Moment hierarchy for the spin-1/2 XY model on the diamond-decorated Union Jack lattice, J = (1, 1, 1, 1, 1)

Spins 1/2 with Pauli matrices X, Y, Z sit on the infinite Union Jack lattice with every bond replaced by a bonded pair of sites, each joined to both its ends. Its 2D cell has 14 sites (A, B, C1 to C4, D1 to D8), and C1(0,1) is C1 shifted by (0,1) cells. Each cell's 30 bonds form five symmetry classes:
class 1, J₁ = 1: A–C1, A–C1(0,1), A–C2, A–C2(1,0), A–C3, A–C3(1,0), A–C4, A–C4(0,1) (making a connected net)
class 2, J₂ = 1: C1–C4, C2–C3 (making dimers)
class 3, J₃ = 1: A–D1, A–D2, A–D3, A–D4, A–D5, A–D6(1,1), A–D7(1,1), A–D8 (making eight-arm stars)
class 4, J₄ = 1: B–D1(0,−1), B–D2(0,−1), B–D3(−1,0), B–D4(−1,0), B–D5, B–D6, B–D7, B–D8 (making eight-arm stars)
class 5, J₅ = 1: D1–D2, D3–D4, D5–D8, D6–D7 (making dimers)
H = Σ J (XᵢXⱼ + YᵢYⱼ) counts each bond once. Bound the ground-state energy per site, e.

Bounds and proved ranges are rounded outwards (lower ends down, upper ends up). Gaps and percentages come from the printed numbers.

Let t₁, t₂, t₃, t₄, t₅ be the means of ⟨XX + YY⟩ over each class. Then e = (4/7)t₁ + (1/7)t₂ + (4/7)t₃ + (4/7)t₄ + (2/7)t₅. Averaged over spin rotations about z, a bond has ⟨XX⟩ = ⟨YY⟩ = t/2. Squares give a first bound. Products are symmetrized, so that anticommuting strings cancel, and a string outside H is bounded by ±1.
Call A site 0 and C1, C2, C3, C4, C1(0,1), C2(1,0), C3(1,0), C4(0,1), D1, D2, D3, D4, D5, D8, D6(1,1), D7(1,1) sites 1 to 16, with T₁ = X₀X₁+X₀X₂+X₀X₃+X₀X₄+X₀X₅+X₀X₆+X₀X₇+X₀X₈+Y₀Y₁+Y₀Y₂+Y₀Y₃+Y₀Y₄+Y₀Y₅+Y₀Y₆+Y₀Y₇+Y₀Y₈ and T₂ = X₀X₉+X₀X₁₀+X₀X₁₁+X₀X₁₂+X₀X₁₃+X₀X₁₄+X₀X₁₅+X₀X₁₆+Y₀Y₉+Y₀Y₁₀+Y₀Y₁₁+Y₀Y₁₂+Y₀Y₁₃+Y₀Y₁₄+Y₀Y₁₅+Y₀Y₁₆. For V = 22.3 + T₁ + T₂,
  0 ≤ V² = 497.29 + 44.6 T₁ + 44.6 T₂ + T₁² + 2T₁T₂ + T₂².
On average T₁ = 8t₁, T₂ = 8t₃, T₁² ≤ 128 + 8t₂, T₁T₂ ≤ 128 and T₂² ≤ 128 + 8t₅, so 356.8 t₁ + 8t₂ + 356.8 t₃ + 8t₅ ≥ −1009.29.
Call B site 0 and D5, D6, D7, D8, D1(0,−1), D2(0,−1), D3(−1,0), D4(−1,0) sites 1 to 8, with T₁ = X₀X₁+X₀X₂+X₀X₃+X₀X₄+X₀X₅+X₀X₆+X₀X₇+X₀X₈+Y₀Y₁+Y₀Y₂+Y₀Y₃+Y₀Y₄+Y₀Y₅+Y₀Y₆+Y₀Y₇+Y₀Y₈. For V = 11.2 + T₁,
  0 ≤ V² = 125.44 + 22.4 T₁ + T₁².
On average T₁ = 8t₄ and T₁² ≤ 128 + 8t₅, so 179.2 t₄ + 8t₅ ≥ −253.44.
Call C1 site 0 and A, A(0,−1), C4 sites 1 to 3, with T₁ = X₀X₁+X₀X₂+Y₀Y₁+Y₀Y₂ and T₂ = X₀X₃+Y₀Y₃. For V = 3.1 + T₁ + T₂,
  0 ≤ V² = 9.61 + 6.2 T₁ + 6.2 T₂ + T₁² + 2T₁T₂ + T₂².
On average T₁ = 2t₁, T₂ = t₂, T₁² ≤ 12, T₁T₂ = 2t₁ and T₂² ≤ 4, so 16.4 t₁ + 6.2 t₂ ≥ −25.61.
Call D1 site 0 and A, B(0,1), D2 sites 1 to 3, with T₁ = X₀X₁+Y₀Y₁, T₂ = X₀X₂+Y₀Y₂ and T₃ = X₀X₃+Y₀Y₃. For V = 3.1 + T₁ + T₂ + T₃,
  0 ≤ V² = 9.61 + 6.2 T₁ + 6.2 T₂ + 6.2 T₃ + T₁² + 2T₁T₂ + 2T₁T₃ + T₂² + 2T₂T₃ + T₃².
On average T₁ = t₃, T₂ = t₄, T₃ = t₅, T₁² ≤ 4, T₁T₂ ≤ 2, T₁T₃ = t₃, T₂² ≤ 4, T₂T₃ = t₄ and T₃² ≤ 4, so 8.2 t₃ + 8.2 t₄ + 6.2 t₅ ≥ −25.61.
Multiplying by 5953/10000000, 0.001185, 0.02189 and 0.04379 and adding gives e ≥ −2.58323 + R, with the remainder R = 0.00003 t₁ + 0.00238 t₂ − 0.00006 t₃ − 0.000002 t₄ − 0.00003 t₅ (rounded away from zero). Since t₁ ≥ −2, t₂ ≥ −2, t₃ ≤ 2, t₄ ≤ 2 and t₅ ≤ 2, R ≥ −0.00501. So e ≥ −2.5883.

Any state bounds e from above. These repeat a unit along the given cell vectors, perhaps with commuting or disjoint gates on top, so that interval arithmetic can evaluate them on the infinite lattice.
optimized unit | repeated by | e ≤
14 unentangled spins | (1,0) (0,1) | −1.2857
14 spins with 30 commuting gates exp(−iθSᶻSᶻ), one a bond, in local axes | (1,0) (0,1) | −1.3965
one 14-site cluster | (1,0) (0,1) | −1.3731
one 14-site cluster joined by two 4-site gates | (1,0) (0,1) | −1.3956

The matrix ⟨P†Q⟩ over any list of operators is positive semidefinite in every state. A ground state averaged over symmetries keeps its energy, so entries can be equated under translations and 16 point operations, and many vanish or coincide by spin symmetries and time reversal. Optimizing over the remaining entries, or moments, is a semidefinite program, whose dual certificate is verified in interval arithmetic. Lists are centred on A, B, C1 and D1, with 1 included, and reach is the sum of an operator's sites' distances from the centre, in bonds. For example, with A, C1, D1, C2 as sites 0 to 3, the matrix's real part includes
P \ Q | X₀ | X₁ | X₂ | iZ₀Y₂ | iZ₀Y₃
X₀ | 1 | (1/2)t₁ | (1/2)t₃ | (1/2)t₃ | (1/2)t₁
X₁ | (1/2)t₁ | 1 | ⟨X₁X₂⟩ | 0 | 0
X₂ | (1/2)t₃ | ⟨X₁X₂⟩ | 1 | −⟨Z₀Z₂⟩ | 0
iZ₀Y₂ | (1/2)t₃ | 0 | −⟨Z₀Z₂⟩ | 1 | ⟨Y₂Y₃⟩
iZ₀Y₃ | (1/2)t₁ | 0 | 0 | ⟨Y₂Y₃⟩ | 1

rung | operators added (how many at each centre) | moments | e ≥ | relative gap to −1.3965 | uncertified t₁, t₂, t₃, t₄, t₅ | seconds
1 | X, Y, Z to reach 1 (51+27+12+12); H's own bond strings to reach 1 (32+16+6+6) | 46 | −1.7143 | 23% | −1.00, −0.0004, −1.00, −1.00, 0.0001 | <0.1
2 | X, Y, Z to reach 5 (651+567+456+354); H's own bond strings to reach 4 (80+40+94+70) | 1170 | −1.6788 | 20% | −1.18, 0.80, −1.17, −1.17, 0.78 | 3
3 | other Pauli strings on bonds to reach 2 (168+84+35+35) | 1381 | −1.4848 | 6.3% | −0.98, 0.52, −0.97, −1.02, 0.50 | 5
4 | other Pauli strings on bonds to reach 5 (840+532+525+385) | 4092 | −1.4843 | 6.3% | −0.98, 0.52, −0.97, −1.02, 0.50 | 38

Starting from rung 3's −1.4848, each group of operators is either dropped or extended by one shell, and the extensions' gains were used to choose rung 4:
operators | e ≥ if dropped | next reach (how many) | moments | e ≥ if extended
X, Y, Z | −1.5060 | not run | – | –
H's own bond strings | −1.5053 | 5 (240+152+150+110) | 1930 | −1.4848
other Pauli strings on bonds | −1.6788 | 3 (280+140+231+175) | 2174 | −1.4844
Dropping other Pauli strings on bonds costs most, 0.194 or 220% of that rung's gap. Of the extensions that were run, that of other Pauli strings on bonds gains most, 0.0004 or 0.45% of that rung's gap.

Rung 4 raises the −2.5883 worked out above to −1.4843, with a separate certificate that isn't printed. So −1.4843 ≤ e ≤ −1.3965, which is 0.1108 to 0.1986 below the unentangled state's −1.2857. Minimizing and maximizing a mean under rung 3 and e ≤ −1.3965 bounds it too.
symmetry-averaged mean | rung 4, uncertified | best trial state | proved range
t₁ | −0.981 | −1.001 | −1.092 to −0.412
t₂ | 0.519 | 0.779 | −1.027 to 1.304
t₃ | −0.974 | −0.999 | not run
t₄ | −1.021 | −1.033 | not run
t₅ | 0.497 | 0.788 | −0.520 to 1.080
XX on A–B (2 steps) | 0.418 | not run | 0.083 to 0.598
XX on A–A(1,0) (2 steps) | 0.434 | not run | 0.002 to 0.644
XX on A–D1(1,0) (3 steps) | −0.444 | not run | −0.561 to −0.154
XX on A–D6 (3 steps) | −0.442 | not run | not run
XX on A–A(1,1) (4 steps) | 0.418 | not run | not run

At other values of J₄, rung 3 and a state with commuting gates, its repeating unit and angles chosen afresh for each row, give these bounds, beside some of the rung's uncertified means:
J₄ | e ≥ | e ≤ | relative gap | t₄ | XX on A–B
0.25 | −1.1001 | −1.0469 | 5.1% | −0.61 | 0.28
0.5 | −1.2068 | −1.1044 | 9.3% | −0.86 | 0.34
0.75 | −1.3410 | −1.2495 | 7.3% | −0.99 | 0.39
1.25 | −1.6324 | −1.5446 | 5.7% | −1.04 | 0.43
1.5 | −1.7832 | −1.6936 | 5.3% | −1.07 | 0.45
2 | −2.0910 | −1.9936 | 4.9% | −1.08 | 0.45